Proving the ground-state spin of the complete graph on 5 sites as a site energy varies

The five sites have one orbital each, and the 10 bonds are 1–2–3–4–5, 1–3, 1–4, 1–5, 2–4, 2–5 and 3–5. The Hamiltonian is H = −t Σ hᵢⱼ + U Σ nᵢ↑nᵢ↓ + V Σ (nᵢ − 1)(nⱼ − 1), where hᵢⱼ = Σσ (c†ᵢσ cⱼσ + h.c.) hops along a bond. Here t = 1, U = 8 and V = 2 on the bonds, so energies are in units of t.

Let H(λ) be this Hamiltonian with the energy of sites 1 and 2 raised by λ. E(S) is the finite model's lowest energy with four electrons and total spin S. Which spin is lowest at each point of 0.5 ≤ λ ≤ 3?

Lower bounds are rounded down (after a tiny safety margin that can shift even round values), intervals where the spin is proved are rounded inwards, and those that contain a crossing outwards. Percentages come from the printed intervals.

Values on a grid prove nothing in between, but each E is a minimum of functions linear in λ, and so is concave. It therefore lies above the chord through any two lower bounds, between their points, and below the straight line ⟨H(λ)⟩ of any one trial state, whose slope is that state's occupation of the shifted sites. The lower bounds below come from verified Cholesky factorizations (the numbers of multiplets are 50 for S = 0 and 45 for S = 1; 0.06 s in all), and the lines from the lowest state at each point, rounded upwards.

λ | E(0) ≥ | line above E(0) | E(1) ≥ | line above E(1) | other spins ≥
0.5 | −3.3600 | −3.9476 + 1.1754λ | −3.2214 | −3.7451 + 1.0477λ | −0.5001
1.5 | −2.2291 | −3.861 + 1.0881λ | −2.2220 | −3.6493 + 0.9517λ | 0.4999
1.55 | −2.1748 | −3.8547 + 1.0839λ | −2.1745 | −3.642 + 0.9469λ | 0.5499
3 | −0.6908 | −3.5753 + 0.9616λ | −0.9030 | −3.3197 + 0.8056λ | 1.9999

The lines above E(0) from λ = 0.5 and 1.5 meet at λ ≈ 0.992, at a height of −2.7816. The nearest rival chord, under E(1), is at −2.7297 there and clears both ends too, so S = 0 on that whole interval. The points were chosen one at a time, each near the middle of a long stretch that was still open. Using every interval's chords and the lines from its two ends, they decide this much:

point added | proved | share of the range left open
0.5 and 3 | S = 0 on (0.5, 1.05); S = 1 on (2.2, 3) | 46%
1.5 | S = 0 on (0.5, 1.53); S = 1 on (1.6, 3) | 2.8%
1.55 | S = 0 on (0.5, 1.5507); S = 1 on (1.5565, 3) | 0.23%

The singlet and the triplet cross somewhere in 1.5507 ≤ λ ≤ 1.5565. At λ = 1.55 their lines' slopes are 1.0839 and 0.9469, so raising λ favours the triplet.